Weighted Anderson clusters for the spin-1 Heisenberg two-leg ladder

Each cell n ∈ ℤ has spins aₙ and bₙ of length 1 (ħ = 1), and

H = Σₙ [aₙ·aₙ₊₁ + bₙ·bₙ₊₁ + 0.75 aₙ·bₙ].

Bound the ground-state energy per cell, e, by sharing each coupling among its copies in a finite cluster, equally and then optimally.

Gaps and percentage ranges come from the printed, rounded bounds, and the ranges are rounded outwards (lower ends down, upper ends up).

If the translates of K add up to H, then e is at least K's lowest level. All bounds are verified and rounded outwards. On the consecutive sites a₁, b₁, a₂, b₂ (written a₁…b₂), equal shares give

K = a₁·a₂ + b₁·b₂ + (3/8) (a₁·b₁ + a₂·b₂).

For total spin 0, with a₁ + b₁ of length 0, 1 or 2, the matrix is [[−3/2, −4√3/3, 0], [−4√3/3, −7/4, −√15/3], [0, −√15/3, −9/4]]. The sectors of K begin at −4.3822 for total spin 0 (3 multiplets), −3.605 for 1 (6), −2.159 for 2 (6), 0 for 3 (3) and 2.75 for 4 (1). The lowest is a root of 32λ³ + 176λ² + 94λ − 275. So e ≥ −4.383.

On a₁…b₃, equal shares give

K = (1/2) (a₁·a₂ + a₂·a₃ + b₁·b₂ + b₂·b₃) + (1/4) (a₁·b₁ + a₂·b₂ + a₃·b₃).

The lowest sectors of K begin at −3.8231 for total spin 0 (15 multiplets), −3.575 for 1 (36), −3.064 for 2 (40) and −2.178 for 3 (29). So e ≥ −3.824.

The lowest multiplet has ⟨a₁·b₁⟩ = −1.40, ⟨a₂·b₂⟩ = −0.95 and ⟨a₃·b₃⟩ = −1.40. To first order, moving part of a positive coupling to a copy with a higher mean raises the level. Optimizing and rounding gives

K = 0.4 a₁·a₂ + 0.6 a₂·a₃ + 0.4 b₁·b₂ + 0.6 b₂·b₃ − 0.1 a₁·b₁ + 0.85 a₂·b₂.

The lowest sectors of K begin at −3.687 for total spin 0, −3.666 for 1, −3.568 for 2 and −3.200 for 3. So e ≥ −3.687.

Matrix-product states of bond dimension χ give e ≤ −3.090 (χ = 2), −3.378 (χ = 4), −3.414 (χ = 8), −3.435 (χ = 16), −3.440 (χ = 32) and −3.442 (χ = 48). For 7 of the 12 clusters tried, picked by their results, the table has the lower bound with equal shares, that level's total spin, and the bound with optimized shares. A gap is the distance to −3.442 as a fraction of |e| ≈ 3.442.

cluster | spins | states | equal shares | total spin | gap | optimized | gap | time
a₁…b₂ | 4 | 81 | −4.383 | 0 | 27% | −4.383 | 27% | 0.01 s
a₁…a₃ | 5 | 243 | −3.943 | 1 | 15% | −3.932 | 14% | 0.04 s
b₁…a₄ | 6 | 729 | −3.635 | 2 | 5.6% | −3.633 | 5.5% | 0.09 s
a₁…a₄ | 7 | 2187 | −3.681 | 1 | 6.9% | −3.609 | 4.9% | 0.2 s
a₁…b₄ | 8 | 6561 | −3.714 | 0 | 7.9% | −3.584 | 4.1% | 0.6 s
b₁…a₅ | 8 | 6561 | −3.666 | 0 | 6.5% | −3.603 | 4.7% | 0.7 s
a₁…a₅ | 9 | 19683 | −3.618 | 1 | 5.1% | −3.545 | 3.0% | 2 s

So −3.545 ≤ e ≤ −3.442. The lower bound comes from the row a₁…a₅, whose shares are listed below. Optimized, a₁…a₄ already beats the −3.618 of nine spins with equal shares. On a₁…a₄ optimizing gains 0.072. With the rest kept equal, reweighting aₙ·aₙ₊₁ and bₙ·bₙ₊₁ alone recovers 18% of the unrounded gain; aₙ·bₙ alone, 59% (separate gains need not add up).

On a₁…a₅, the rounded shares below, listed from left to right, prove e ≥ −3.545. At the optimum, some state of the lowest level gives all copies of a term one mean. The means are uncertified.

term | copies' means at equal shares | new shares | common mean at the optimum | trial state
aₙ·aₙ₊₁ | −1.42, −1.28, −1.23, −1.46 | 0.18, 0.37, 0.32, 0.13 | −1.310 | −1.272
bₙ·bₙ₊₁ | −1.47, −1.21, −1.47 | 0.22, 0.48, 0.3 | −1.347 | −1.272
aₙ·bₙ | −1.38, −1.09, −1.11, −1.15 | 0, 0.29, 0.36, 0.1 | −1.183 | −1.199

The classical energy is −2.75, so fluctuations deepen it by 25.1 to 29.0%. Linear spin-wave theory gives −3.4024, above [−3.545, −3.442].

With coupling J on aₙ·bₙ, the cluster a₁…b₃ has these rounded best shares. The upper bounds use χ ≤ 16.

J | equal-share bound | shares of aₙ·aₙ₊₁ | bₙ·bₙ₊₁ | aₙ·bₙ | e ≥ | e ≤
0.375 | −3.381 | 0.5, 0.5 | 0.5, 0.5 | −0.1, 0.575, −0.1 | −3.240 | −3.027
1.125 | −4.317 | 0.6, 0.4 | 0.6, 0.4 | 0.2, 1.025, −0.1 | −4.173 | −3.917
1.5 | −4.850 | 0.5, 0.5 | 0.5, 0.5 | 0.25, 1.25, 0 | −4.709 | −4.450
2.25 | −6.005 | 0.5, 0.5 | 0.5, 0.5 | 0.1875, 1.875, 0.1875 | −5.855 | −5.621